Certifying the spin gap of a ring of 7 sites with bonds to first and second neighbours in the Hubbard model

The seven sites have one orbital each, and the 14 bonds are 1–2–…–7, 1–3, 1–6, 1–7, 2–4, 2–7, 3–5, 4–6 and 5–7. The Hamiltonian is H = −t Σ hᵢⱼ + U Σ nᵢ↑nᵢ↓, where hᵢⱼ = Σσ (c†ᵢσ cⱼσ + h.c.) hops along a bond. Here t = 1 and U = 8, so energies are in units of t.

For seven electrons in this finite lattice model, E(S) is the lowest energy with total spin S. Which spin lies lowest, and by how much?

Bounds are rounded outwards (lower ones down, upper ones up, after a tiny safety margin that can shift even round values). Gaps and percentages come from the rounded numbers.

The one-electron levels are −4, −0.802 (twice), 0.555 (twice) and 2.247 (twice), so seven free electrons leave an open shell, with one in the two orbitals at 0.555. The odd ring on sites 1, 2 and 7 puts the graph outside Lieb's theorem.

S | multiplets | free electrons | E(S) ≤ (numerical eigenvector)
1/2 | 784 | −10.65 | −2.926
3/2 | 392 | −9.30 | −2.550
5/2 | 48 | −6.25 | −1.723
7/2 | 1 | 0.00 | 0.001

The trial states suggest Δ = E(3/2) − E(1/2) ≈ 0.376, but a positive lower bound on Δ needs a lower bound on E(3/2) above −2.926. We minimize ⟨H⟩ over moments for which ⟨A†B⟩ is a positive semidefinite matrix, and verify the dual solution in interval arithmetic. The sector enters as ⟨A†Z⟩ = 0 for Z = Σnᵢ − 7 and the total Sᶻ − S and S⁺, which annihilate a multiplet's top state. Moments are averaged over the 14 permutations of the sites that preserve H. Rung 0 draws A and B from 1, cᵢσ, nᵢ, nᵢ↑nᵢ↓, cᵢ↑cᵢ↓ and the spins Sᵢ, and each later rung adds a family, all together with adjoints, spin-rotated images and i ↔ j.

rung | added | moments | seconds | E(1/2) ≥ | E(3/2) ≥ | Δ ≥ | Δ ≤
0 | – | 33 and 33 | 0.08 | −10.653 | −9.296 | −6.370 | 8.103
1 | nᵢ↓cᵢ↑ on the 7 sites | 45 and 45 | 0.09 | −4.721 | −3.934 | −1.008 | 2.171
2 | Sᶻᵢcⱼ↑ + S⁻ᵢcⱼ↓ on the 14 bonds | 147 and 147 | 0.4 | −3.595 | −3.161 | −0.235 | 1.045
3 | Sᶻᵢcₖ↑ + S⁻ᵢcₖ↓ on the 7 pairs i, k two bonds apart | 222 and 222 | 0.6 | −3.329 | −2.940 | −0.014 | 0.779
4 | c†ᵢσ cⱼσ′ and cᵢσ cⱼσ′ on the 14 bonds | 319 and 319 | 1.4 | −3.316 | −2.923 | 0.003 | 0.766
5 | S⁺ᵢcⱼ↓ on the 14 bonds | 433 and 433 | 4.5 | −3.285 | −2.811 | 0.115 | 0.735
6 | Sᶻᵢ(nⱼ↓ − ½)cⱼ↑ + S⁻ᵢ(nⱼ↑ − ½)cⱼ↓ on the 14 bonds | 673 and 673 | 7.2 | −3.150 | −2.750 | 0.176 | 0.600
7 | nᵢcⱼ↑ on the 14 bonds | 921 and 921 | 23 | −3.141 | −2.739 | 0.187 | 0.591

Rung 4 is the first to prove Δ > 0, and the last bracket is 107% as wide as the expected gap. For the other spins, rung 1 without the condition on S⁺ gives E(S) ≥ −2.404 for all S ≥ 5/2. So the ground state is a doublet, and these bounds put every other spin at least 0.187 higher. Here the sectors are small enough for verified Cholesky factorizations of H − E. With the numerical eigenvectors they give −2.9262 ≤ E(1/2) ≤ −2.9261 and −2.5509 ≤ E(3/2) ≤ −2.5508, so 0.3752 ≤ Δ ≤ 0.3754. The differences of each rung's two lower bounds, 0.787, 0.434, 0.389, 0.393, 0.474, 0.400 and 0.402 from rung 1 on, are only estimates. At rung 7, a rotation-invariant mixture with only ⟨S²⟩ ≥ 15/4 has 327 moments and gives E(3/2) ≥ −2.888, a loss of 0.149. Keeping Sᶻ = 3/2 but dropping the condition on S⁺ gives −2.741, a loss of 0.002.

Some uncertified moments at rung 7, beside the symmetry-averaged trial states', are:

moment | S = 1/2, optimum | S = 1/2, trial | S = 3/2, optimum | S = 3/2, trial
⟨Sᶻ₁⟩ | 0.071 | 0.071 | 0.214 | 0.214
⟨h₁₂⟩ | 0.445 | 0.263 | 0.346 | 0.367
⟨h₁₃⟩ | 0.412 | 0.469 | 0.415 | 0.359
electrons per orbital at −4.000 | 1.732 | 1.701 | 1.702 | 1.661
electrons per orbital at −0.802 | 1.298 | 1.089 | 1.177 | 1.208
electrons per orbital at 0.555 | 0.884 | 1.062 | 0.960 | 0.907
electrons per orbital at 2.247 | 0.452 | 0.499 | 0.512 | 0.555

For other values of U the first rungs give these lower bounds on Δ.

U | E(1/2) ≤ | E(3/2) ≤ | difference | rung 1 | rung 2 | rung 3 | rung 4 | rung 5 | rung 6 | rung 7
−8 | −29.241 | −23.198 | 6.043 | 5.009 | 5.170 | 5.281 | 5.417 | 5.556 | 5.576 | 5.709
−2 | −14.443 | −12.376 | 2.067 | 1.714 | 1.764 | 1.830 | 1.916 | 1.969 | 1.975 | 2.020
1 | −9.029 | −7.931 | 1.098 | 0.913 | 0.993 | 1.044 | 1.066 | 1.082 | 1.087 | 1.091
2 | −7.586 | −6.702 | 0.884 | 0.370 | 0.588 | 0.715 | 0.762 | 0.819 | 0.834 | 0.845
4 | −5.255 | −4.705 | 0.550 | −0.534 | −0.040 | 0.173 | 0.212 | 0.348 | 0.389 | 0.405
16 | −1.634 | −1.334 | 0.300 | −0.558 | 0.035 | 0.179 | 0.182 | 0.207 | 0.236 | 0.238